Bounds from closed walks for the Hubbard model on the simple cubic lattice at n = 1

Spin-½ electrons move on an infinite three-dimensional lattice. The bond vectors, in the lattice basis, are (1,0,0), (0,1,0), (0,0,1). Each site has six bonds.

  H = −Σ_bonds t T_ij + Σ_sites U d_i,

with T_ij = Σ_σ (c†_iσ c_jσ + h.c.), n_i = n_i↑ + n_i↓ and d_i = n_i↑ n_i↓. Here t = 1 and U = 2. There is n = 1 electron per site, and e is the ground-state energy per site. What do closed walks prove about e and ⟨d⟩?

Bounds are rounded outwards (lower ones down, upper ones up). Gaps come from the printed bounds, as does the percentage after “at least”, which is rounded down.

The Langer–Mattis bound. The lattice is bipartite, so averaging over particle–hole conjugation makes every ⟨n_iσ⟩ = ½. Then b_iσ = (2n_i,−σ − 1)c_iσ has {b, b†} = 1 and ⟨{c, b†}⟩ = 0, so c and b obey Pauli's principle as two orbitals would. Since d = (c†b + b†c)/4 + n_σ/2, H is quadratic in them apart from U/4 per site, and a level ε of the hopping matrix gives the block [[ε, 0.25], [0.25, 0]] for each spin. Filling the negative levels gives
  e ≥ 0.5 − avg √(ε² + 0.25),
where avg is the mean over that matrix's spectrum. The Fermi sea in a staggered magnetic field ±Δ has ⟨d_i⟩ = ¼ − m_i², m_i being its staggered shift of ⟨n_i↑⟩. With |U|m² ≥ 2Δm − Δ²/|U|,
  e ≤ 0.5 + Δ²/2 − avg √(ε² + Δ²).

The band is ε = −2 cos k₁ − 2 cos k₂ − 2 cos k₃. Let w count the walks of j steps to each site. Then Σw², averaged over the start, is M_2j = avg ε^2j.
  From the origin, by j:
    1: 1 on (−1,0,0), (0,−1,0), (0,0,−1), (0,0,1), (0,1,0), (1,0,0). Σw² = 6.
    2: 6 on (0,0,0); 2 on (−1,−1,0), (−1,0,−1), (−1,0,1), (−1,1,0), (0,−1,−1), (0,−1,1), (0,1,−1), (0,1,1), (1,−1,0), (1,0,−1), (1,0,1), (1,1,0); 1 on (−2,0,0), (0,−2,0), (0,0,−2), (0,0,2), (0,2,0), (2,0,0). Σw² = 90.
    3: 15 on 6 sites; 6 on 8 sites; 3 on 24 sites; 1 on 6 sites. Σw² = 1860.
    4: 90 on (0,0,0); 48 on 12 sites; 28 on 6 sites; 12 on 24 sites; 6 on 12 sites; 4 on 24 sites; 1 on 6 sites. Σw² = 44730.
    5: 310 on 6 sites; 180 on 8 sites; 110 on 24 sites; 45 on 6 sites; 30 on 24 sites; 20 on 24 sites; 10 on 24 sites; 5 on 24 sites; 1 on 6 sites. Σw² = 1172556.
    6: 1860 on (0,0,0); 1200 on 12 sites; 795 on 6 sites; 480 on 24 sites; 300 on 12 sites; 210 on 24 sites; 90 on 8 sites; 66 on 6 sites; 60 on 48 sites; 30 on 24 sites; 20 on 12 sites; 15 on 24 sites; 6 on 24 sites; 1 on 6 sites. Σw² = 32496156.
So M_2 = 6, M_4 = 90, M_6 = 1860, M_8 = 44730, M_10 = 1172556 and M_12 = 32496156.

In x = ε², the square root has negative even derivatives and positive odd ones. So Gauss's quadrature overestimates its mean, and Radau's, with an extra node at x = 0, underestimates it.
  One Gauss node, at M_2: e ≥ 0.5 − √(6 + 0.25) ≥ −2.0000.
  One Radau node, at M_4/M_2 = 15 with weight M_2²/M_4 = 0.4, and Δ = 0.7: 0.5 + 0.245 − (0.6) × 0.7 − (0.4)√(15 + 0.49) gives e ≤ −1.2492.
More nodes are zeros of the orthogonal polynomials P_(j+1) = εP_j − a_j P_(j−1), with a_j = 6, 9, 85/9, 77/9, 60849/6545, ≈8.9000. Numbers marked ≈ are rounded from exact fractions, which the later steps use. An equation with ≈ has rounded coefficients, and the nodes solve the exact one. Each sum is of weight × square root, and its bound is certified from unrounded values.
  Gauss, to M_6: 9x² − 220x + 510 = 0 at 2.59330 and 21.85114; 0.82310 × 1.68621 + 0.17690 × 4.70118 ≈ 2.21956, so e ≥ −1.7196.
  Radau, to M_8, Δ = 0.52: x² − 33x + 185 = 0 at 7.15923 and 25.84077; 0.41622 × 0.52000 + 0.48633 × 2.72573 + 0.09745 × 5.10991 ≈ 2.04000, so e ≤ −1.4048.
  Gauss, to M_10: x³ − 42.297x² + 412.26x − 526.83 ≈ 0 at 1.50080, 12.33279 and 28.46343; 0.67197 × 1.32318 + 0.26938 × 3.54722 + 0.05865 × 5.35849 ≈ 2.15896, so e ≥ −1.6590.
  Radau, to M_12, Δ = 0.43: x³ − 51.197x² + 705.96x − 2173.3 ≈ 0 at 4.315056, 16.672116 and 30.209840; 0.315323 × 0.430000 + 0.479882 × 2.121310 + 0.166760 × 4.105730 + 0.038035 × 5.513142 ≈ 2.047931, so e ≤ −1.4554.
Walks of 16 steps give −1.6364 ≤ e ≤ −1.4770, and of 24 steps give −1.6209 ≤ e ≤ −1.4943, and of 32 steps give −1.6168 ≤ e ≤ −1.5009, in <0.1 s. By Radau's rule the lower formula is at most −1.6128.

Anderson's bound instead spreads one cell of H − μN over equivalent terms of an operator h on the sites 001 010 011 012 021 111, numbered from 1, and takes its lowest level over all particle numbers. Sites are named by position, so 100 is the site at (1,0,0). The best weights, at μ = 1, round to
  h = −3(T_13 + T_23 + T_34 + T_35 + T_36)/5 + 2 d_3 − n_3.
With 0, 1, 2, … electrons the lowest levels are about 0.00, −1.93, −3.229, −3.229, −3.229, −3.229, −3.229, −3.229, −3.229, −3.229, −3.229, −1.93, 0.00. The proved minimum gives e ≥ −3.2295 + 1 = −2.2295.
Below, U varies, and the best bounds' gap is relative to |upper bound|.
U | Langer–Mattis | cluster | upper bound | gap
0.5 | −1.9005 | −2.5612 | −1.8581 | 2.3%
1 | −1.7952 | −2.4450 | −1.7371 | 3.3%
2 | −1.6168 | −2.2295 | −1.5009 | 7.7%
4 | −1.3465 | −1.8636 | −1.1002 | 22%
8 | −0.9963 | −1.3467 | −0.6710 | 48%
The cluster is better in no row. At large U the two formulas tend to −12/|U| and −6/|U|.

At U = 2, a Hartree–Fock state with no appreciable local spins and about equal densities on all sites improves the upper bound to −1.5029, so at least 1% of the gap between the two 32-step bounds lies on the upper side. Thus −1.6168 ≤ e ≤ −1.5029. The lower bound comes from walks of 32 steps, by a separate certificate that is not shown. Since e is concave in U with slope ⟨d⟩, the chord to U = 8 gives ⟨d⟩ ≥ (−0.9963 + 1.5029)/6 ≥ 0.084, and that to U = 0 gives ⟨d⟩ ≤ (−1.5029 + 2.0187)/2 ≤ 0.258, no better than the obvious ¼. The bound −2.0187 at U = 0 is from the same Gauss rule. Uncertified, the 32-step lower bound's slope is 0.161, and the best trial state has 0.250.